The ground-state spin of Mn₈ as an 8-site fragment of the face-centred cubic lattice

All 8 sites are Mn²⁺ (s = 5/2). H = Σ J Sᵢ·Sⱼ over 15 bonds (model values, cm⁻¹):
J = 4 on 1–3, 1–5, 1–6, 1–7, 2–4, 2–6, 3–5, 3–6, 3–8, 4–6, 5–7, 5–8, 6–7, 6–8, 7–8
Without diagonalizing, which total spin from 0 to 20 has the least energy E(S)? M is the total Sᶻ.

Bounds are rounded outwards (lower ones down, upper ones up). Differences and the percentage come from the printed bounds.

Lieb–Mattis fails on the loop 1–3–5–1, with its 3 antiferromagnetic bonds. A best collinear state turns 5, 6 down and frustrates 1–3, 1–7, 2–4, 3–8, 7–8, for an energy −375 + 2×125 = −125 and |M| = 10. Others tie with it at |M| = 0 and 5.

S(A) sums the spins on the sites A, and a ⊗ b → c gives the sizes of two spins and of their sum. In a coupled state Sᵢ acts as gᵢS(A) (projection theorem), with g = 1 at first. Joining A to B adds the energy K times the product S(A)·S(B), where K = Σ J gᵢgⱼ over the bonds between them:
  Align S(1,8) to 5: g = 1/2.
  Align S(3,7) to 5: g = 1/2.
  Align S(5,6) to 5: g = 1/2.
  S₂ with S₄, 5/2 ⊗ 5/2 → 2: product (6 − 8.75 − 8.75)/2 = −5.75, K = 4, energy −23; g scales by 1/2 and 1/2.
  S(1,8) with S(3,7), 5 ⊗ 5 → 5: product (30 − 30 − 30)/2 = −15, K = 4×4×(1/2)×(1/2) = 4, energy −60; g scales by 1/2 and 1/2.
  S(1,3,7,8) with S(2,4), 5 ⊗ 2 → 7: product (56 − 30 − 6)/2 = 10, K = 0, energy 0; g scales by (30 + 10)/56 = 5/7 and 2/7.
  S(1,2,3,4,7,8) with S(5,6), 7 ⊗ 5 → 2: product (6 − 56 − 30)/2 = −40, K = 8×4×(5/28)×(1/2) + 2×4×(1/7)×(1/2) = 24/7, energy −960/7.
So min E ≤ −23 − 60 − 960/7 = −1541/7, with S = 2. A matrix-product state certifies E(2) ≤ −221.65. Any sector with a lower bound above that is out.

Split H − 12M into solvable pieces, whose minima add up to a lower bound. M′ is a piece's own M:
  S(1,3,5)² − 3M′ is least at spin 1/2: 0.75 − 3×(1/2) = −0.75; likewise S(1,5,7)², S(3,5,8)² and S(5,7,8)²
  S(1,3,6)² − 3M′ is least at spin 1/2: 0.75 − 3×(1/2) = −0.75; likewise S(1,6,7)², S(3,6,8)² and S(6,7,8)²
  2 S(2,4,6)² − 10M′ is least at spin 3/2: 2×3.75 − 10×(3/2) = −7.5
Bonds in several pieces get their full J: 2×2 = 4 on 1–3, 1–5, 1–6 (and bonds equivalent by symmetry). The pieces' fields total 4×3 = 12 on 1, 3, 5, 7, 8; 10 on 2, 4; 10 + 4×3 = 22 on 6. The field missing or in excess on single spins costs at most 2×2×(5/2) + 10×(5/2) = 35. Subtract the squares' s(s+1) terms, 262.5. The sum is −4×0.75 − 4×0.75 − 7.5 − 35 − 262.5 = −311, so at M = S, E(S) ≥ −311 + 12S. That reaches −221.65 at S ≈ 7.45, and excludes S ≥ 8.

A moment bound minimizes ⟨H⟩ requiring only ⟨O†O⟩ ≥ 0 for spin polynomials O of a given degree (at degree 3, scalars and vectors on connected sites), and that S² acts as S(S+1) in the moments used. Optimality adds two facts about a sector's lowest state: ⟨[H, Sᵢ·Sⱼ×Sₖ]⟩ = 0, and ⟨[O, [H, O]]⟩ ≥ 0 for O = Σ c Sᵢ·Sⱼ. Certified bounds on E(S) (costs are for S = 2), with a dash where one wasn't run:
S | multiplets | degree 1 (9 moments, <0.1 s) ≥ | degree 2 (83, <0.1 s) ≥ | + optimality (83, 0.1 s) ≥ | + degree 3 (354, 0.5 s) ≥ | trial ≤
0 | 2666 | −253.76 | −219.77 | – | – | –
1 | 7700 | −260.12 | −221.89 | −221.85 | −221.69 | −221.05
2 | 11,900 | −262.25 | −221.96 | −221.92 | −221.74 | −221.65
3 | 14,875 | −262.25 | −220.02 | −219.98 | −219.79 | −219.30
4 | 16,429 | −260.21 | −216.07 | – | – | –
5 | 16,576 | −256.16 | −210.11 | – | – | –
6 | 15,520 | −250.10 | −202.13 | – | – | –
7 | 13,600 | −242.03 | −192.14 | – | – | –
The spins not listed are already excluded.

Degree 1 removes none; degree 2 removes S = 0 and 3 to 7; optimality removes none; degree 3 removes none. E(2) is enclosed to 0.09 cm⁻¹ (0.041% of 221.65). The bounds don't decide between S = 1 and 2. The trial energy for S = 1 is 0.6 cm⁻¹ above that for 2, and E(1) is enclosed to 0.64. The collinear 0, 5 and 10 are ruled out.

Uncertified mean ⟨Sᶻᵢ⟩ at M = S = 2 in the last relaxation (trial state in brackets): 0.86 (0.89) on {1,3,7,8}, 0.89 (0.84) on {2,4}, −1.57 (−1.58) on {5}, −1.66 (−1.66) on {6}. Over all sites they add up to M, apart from rounding.